Choosing moments to bound the energy of a seven-site cluster with 10 bonds in the attractive Hubbard model

The seven sites have one orbital each, and the 10 bonds are 1–2–3–4–5, 1–4, 2–4, 2–5, 2–6, 3–7 and 4–6. The Hamiltonian is H = −t Σ hᵢⱼ + U Σ nᵢ↑nᵢ↓, where hᵢⱼ = Σσ (c†ᵢσ cⱼσ + h.c.) hops along a bond. Here t = 1 and U = −6, so energies are in units of t.

E₀ is the lowest energy of this finite lattice model with four electrons. Which of nine families of constraints raise a lower bound on it most?

Bounds are rounded outwards (lower ones down, upper ones up). Unless stated otherwise, gaps and percentages come from the printed numbers.

The one-electron levels are −3.405, −0.868, 0 (twice), 0.831, 1 and 2.442, so four free electrons close a shell below a gap of 0.868, at a total of −8.55. With the interaction, the best determinant found gives E₀ ≤ −14.5757, and a Lanczos vector of spin 0 over 441 determinants gives E₀ ≤ −15.5624. Their difference, 0.9867, serves as the correlation energy.

A ground state makes the matrix ⟨A†B⟩ positive semidefinite for A, B in any list of operators, and has ⟨A†(Σnᵢ − 4)⟩ = 0, so the least ⟨H⟩ under these conditions is a lower bound. The first list has 1, cᵢσ, nᵢ, nᵢ↑nᵢ↓, cᵢ↑cᵢ↓, the spins Sᵢ and their adjoints. Averaging over spin rotations and the 12 permutations of the sites that preserve H leaves 62 unknown moments, and the bound is −20.5461, which up to rounding is the free value plus U for two pairs. No state has the optimal moments found. They make site 3 empty, single and double with probabilities p₀ = 0.509, p₁ = 0.000 and p₂ = 0.491, for which Cauchy–Schwarz limits √(⟨h₂₃⟩² + ⟨h₃₄⟩² + ⟨h₃₇⟩²) to √(8p₁)(√p₀ + √p₂) = 0.00, yet they have √(0.527² + 0.527² + 1.853²) = 2.00.

At site 3 the equations of motion are
  [c₃↑, H] = −c₂↑ − c₄↑ − c₇↑ − 6n₃↓c₃↑,
  [n₃↓c₃↑, H] = −6n₃↓c₃↑ − (n₃↓c₂↑ − S⁻₃c₂↓ + c†₂↓c₃↑c₃↓) − (n₃↓c₄↑ − S⁻₃c₄↓ + c†₄↓c₃↑c₃↓) − (n₃↓c₇↑ − S⁻₃c₇↓ + c†₇↓c₃↑c₃↓).
They suggest some of these nine candidates, each taken together with adjoints, spin-rotated images and i ↔ j:
- Hubbard operators: nᵢ↓cᵢ↑ on the 7 sites
- bond hops: c†ᵢσ cⱼσ′ on the 10 bonds
- charge-dressed electrons: nᵢcⱼ↑ on the 10 bonds
- pair-dressed holes: c†ⱼ↓cᵢ↑cᵢ↓ on the 10 bonds
- spin-3/2 operators: S⁺ᵢcⱼ↓ on the 10 bonds
- spin twists: Sᵢ×Sⱼ on the 10 bonds
- distant pair dressings: c†ₖ↓cᵢ↑cᵢ↓ on the 8 pairs i, k two bonds apart
- three-site operators: the spin-½ parts of c†cc, one factor per site, on the 18 connected triples
- two-site density matrices: ρ ⪰ 0 on the 10 bonds

Each round tries every candidate left. The table gives the share of the remaining gap that it closes, and the best is kept. A row ends when its family is kept. We stop after six rounds. Figures for sets whose bounds aren't printed use unrounded values.

candidate | round 1 | round 2 | round 3 | round 4 | round 5 | round 6
Hubbard operators | 89%
bond hops | 88% | 32% | 4% | 0.3% | 24% | 23%
charge-dressed electrons | 0% | 60%
pair-dressed holes | 0% | 44% | 76%
spin-3/2 operators | 0% | 0% | 0% | 0% | 18% | 21%
spin twists | 0% | 0% | 0% | 0% | 8% | 8%
distant pair dressings | 0% | 19% | 27% | 48% | 50%
three-site operators | 13% | 31% | 48% | 67%
two-site density matrices | 62% | 25% | 6% | 0.2% | 3% | 5%

round | added | moments | largest block | seconds for the kept set | E₀ ≥ | gap/correlation energy
1 | Hubbard operators | 84 | 10 | 0.05 | −16.1186 | 56%
2 | charge-dressed electrons | 152 | 19 | 0.06 | −15.7857 | 23%
3 | pair-dressed holes | 243 | 28 | 0.1 | −15.6165 | 5.5%
4 | three-site operators | 634 | 64 | 2.4 | −15.5804 | 1.8%
5 | distant pair dressings | 736 | 73 | 2.9 | −15.5714 | 0.91%
6 | bond hops | 740 | 73 | 3.1 | −15.5693 | 0.70%

The charge-dressed electrons work together with the Hubbard operators: they raise the bound by under 0.001 in round 1, but by 0.3329 in round 2. Once the Hubbard operators are in, the gain from bond hops falls from 4.382 to 0.180. Leaving one family out of the final set multiplies its gap by 16 (Hubbard operators), 8.6 (charge-dressed electrons), 4.4 (pair-dressed holes), 3.8 (three-site operators), 2.0 (distant pair dressings) and 1.30 (bond hops).

Here are some uncertified moments of the optima found, beside the symmetry-averaged trial state's.

moment | round 1 | round 2 | round 6 | trial state
⟨n₁⟩ | 0.394 | 0.329 | 0.215 | 0.207
⟨n₂⟩ | 0.692 | 0.646 | 0.685 | 0.688
⟨n₃⟩ | 0.741 | 0.811 | 0.750 | 0.740
⟨n₇⟩ | 0.692 | 0.908 | 1.233 | 1.262
⟨n₁↑n₁↓⟩ | 0.156 | 0.124 | 0.062 | 0.057
⟨n₂↑n₂↓⟩ | 0.240 | 0.213 | 0.230 | 0.231
⟨n₃↑n₃↓⟩ | 0.305 | 0.336 | 0.306 | 0.301
⟨n₇↑n₇↓⟩ | 0.318 | 0.420 | 0.575 | 0.590
⟨h₁₂⟩ | 0.617 | 0.568 | 0.568 | 0.569
⟨h₂₃⟩ | 0.612 | 0.584 | 0.462 | 0.454
⟨h₂₄⟩ | 0.938 | 1.010 | 1.073 | 1.081
⟨h₃₇⟩ | 0.823 | 0.883 | 1.009 | 1.015

With the multipliers checked in interval arithmetic, the families kept give −15.5693 ≤ E₀ ≤ −15.5624. For other values of U, here is the bracket with the first list and Hubbard operators, and the share of it that one more family closes.

U | −8 | −2 | 1 | 2 | 4 | 8 | 16
E₀ ≤ | −18.770 | −10.328 | −7.900 | −7.398 | −6.711 | −6.195 | −5.801
E₀ ≥ | −19.379 | −10.450 | −7.951 | −7.613 | −7.285 | −6.925 | −6.600
bond hops | 28% | 18% | 39% | 45% | 37% | 41% | 45%
charge-dressed electrons | 58% | 64% | 78% | 75% | 58% | 57% | 63%
pair-dressed holes | 38% | 45% | 44% | 42% | 24% | 25% | 25%
spin-3/2 operators | 0% | 0% | 0% | 0% | 0% | 0% | 0%
spin twists | 0% | 0% | 0% | 0% | 0% | 0% | 0%
distant pair dressings | 14% | 19% | 5% | 2% | 2% | 2% | 1%
three-site operators | 23% | 55% | 32% | 18% | 14% | 19% | 24%
two-site density matrices | 22% | 25% | 44% | 63% | 61% | 55% | 48%